The 1sσ level of ON¹⁴⁺ at R = 0.8 bohr

An electron in ℝ³ has H = −½Δ − 8/r_A − 7/r_B in atomic units, with A and B fixed 0.8 apart. In ξ = (r_A+r_B)/0.8 and η = (r_B−r_A)/0.8, 1sσ has axial angular momentum m = 0, no node in ξ and no node in η. We enclose the 1sσ eigenvalue E.

Bounds are rounded outwards (lower ones down, upper ones up). Gaps and percentages come from the printed numbers, unless stated otherwise.

At R = 0 the level is the 1s state of charge 15, at −225/2. At large R, 1sσ becomes A's n = 1 parabolic state with n₁ = 0, n₂ = 0, at −32. The multipole series −32 − 7/R estimates −40.75, without proof.

With E = −(25/8)p², 2r_Ar_B(H−E) splits into
X = −∂(ξ²−1)∂ + p²(ξ²−1) − 12ξ on ξ > 1 and Y = −∂(1−η²)∂ + p²(1−η²) − 0.8η on |η| < 1.
Let α be X's lowest eigenvalue, and β Y's lowest. Both grow with p, and they cancel at the p of 1sσ. So any p and λ with α ≥ λ ≥ −β prove E ≥ −(25/8)p², and the reverse inequalities prove the reverse.

For a lower bound take p = 3.63 and λ = −5.45, and put ν = 12/2p = 200/121 and x = 7.26(ξ−1). Expand in Laguerre functions, f = e^(−x/2) Σ cₖLₖ(x). X is the diagonal 14.52(k+1/2) − ν(ν−1) − 12, plus D†D with D = x d/dx + x/2 − 79/121. D†D is a sum of squares that link neighbouring k. Dropping the squares that reach k ≥ 2 can only lower X + 5.45. It leaves a diagonal tail ≥ 28.6 and this form, exact in the proof and rounded here:
−0.3692c₀² + 14.15c₁² + (0.6529c₀ + c₁)².
Gaussian elimination, here and below on the exact form, gives the pivots 0.0571 (c₀), 7.69 (c₁). Each negative one counts an eigenvalue under λ, and with no negative pivot, α ≥ −5.45.

On series Σ (2l+1)uₗPₗ(η) of Legendre polynomials, Y − 5.45 has the form Σ [(2l+1)(l²+l−6.25)uₗ² + 0.8(l+1)(uₗ−uₗ₊₁)² + 13.1769(l+1)(l+2)(uₗ−uₗ₊₂)²/(2l+3)]. Dropping the squares that reach l ≥ 6 leaves a tail ≥ 35.75 and this symmetric 6×6 band matrix:
l | diagonal | to l+1 | to l+2 | pivot
0 | 3.335 | −0.8 | −8.785 | 3.33
1 | 5.462 | −1.6 | −15.81 | 5.27
2 | 34.12 | −2.4 | −22.59 | 8.37
3 | 90.94 | −3.2 | −29.28 | 21.7
4 | 153.5 | −4 | – | 19.9
5 | 294.5 | – | – | 88.1
With no negative pivot, β ≥ 5.45 and E ≥ −(25/8)(3.63)² ≥ −41.18.

For an upper bound keep every square, but set the coefficients with k ≥ 2 or l ≥ 6 to zero, which can only raise α and β. At p = 3.6, λ = −5.45 and ν = 5/3, X + 5.45 gives
−0.4611c₀² + 13.94c₁² + (0.6667c₀ + c₁)² + (−0.3333c₁)²,
which is about −0.017 at (c₀, c₁) = (1, 0), so α < −5.45. Y − 5.45 gives Σ [(2l+1)(l²+l−6.25)uₗ² + 0.8(l+1)(uₗ−uₗ₊₁)² + 12.96(l+1)(l+2)(uₗ−uₗ₊₂)²/(2l+3)], which is about −1.8 at (u₀, u₁, u₂, u₃, u₄, u₅) = (24, 14, 8, 3, 1, 0). So β < 5.45 and E < −40.50.

Keeping N Laguerre and L Legendre terms, and tuning p, gives these bounds on E. The spreads are the distances between the two bounds on α, and on β, at the true p.
N | L | α spread | β spread | lower | upper | gap/(−E) | time
0 | 0 | – | – | −127 | none | – | 8 ms
2 | 2 | 0.0002 | 7 | −115 | −34 | 198% | 8 ms
2 | 4 | 0.0002 | 2 | −52.7 | −40.2 | 31% | 9 ms
2 | 6 | 0.0002 | 0.03 | −41.00 | −40.84 | 0.39% | 9 ms
2 | 8 | 0.0002 | 0.0002 | −40.8553 | −40.8533 | 0.0049% | 9 ms
3 | 10 | 1×10⁻⁶ | 3×10⁻⁷ | −40.8535497 | −40.8535410 | 2.1×10⁻⁵% | 8 ms
4 | 12 | 2×10⁻⁸ | 3×10⁻¹⁰ | −40.85354228 | −40.85354216 | 2.9×10⁻⁷% | 9 ms
The first row, with no squares, solves 2p + 6/p − 36/p² = 12.8. With long cuts but one whole group of squares omitted, the bound is −115 without p²(1−η²) (181% too low), −42.7 without D†D (4.5% too low) and −42.0 without 0.8(1−η) (2.8% too low). The estimate −40.75 was 0.25% too high.

Uncertified, the eigenfunctions of X and Y for 1sσ have ⟨ξ⟩ = 1.151, ⟨ξ²⟩ = 1.347, ⟨η⟩ = 0.824 and ⟨η²⟩ = 0.722. So ⟨1/r_A⟩ = (5/2)(1.151 + 0.824)/(1.347 − 0.722) = 7.90, ⟨1/r_B⟩ = (5/2)(1.151 − 0.824)/(1.347 − 0.722) = 1.31. Their unrounded values give ⟨−½Δ⟩ = 31.5 and, by the virial theorem, dE/dR = 12.

Changing the number of ξ nodes from 0, cuts that reach a gap of 0.01% before rounding give:
level | ξ, η nodes | p | N | L | E
1sσ | 0, 0 | 3.6 | 2 | 8 | [−40.856, −40.853]
2sσ | 1, 0 | 2.1 | 3 | 6 | [−14.205, −14.202]
3sσ | 2, 0 | 1.6 | 5 | 5 | [−7.6157, −7.6153]
4sσ | 3, 0 | 1.2 | 6 | 5 | [−4.7788, −4.7786]
5sσ | 4, 0 | 1.0 | 10 | 4 | [−3.2816, −3.2813]
Written as −225/(2(n−δ)²), their midpoints have the quantum defects δ ≈ −0.659, −0.814, −0.844, −0.852 and −0.855.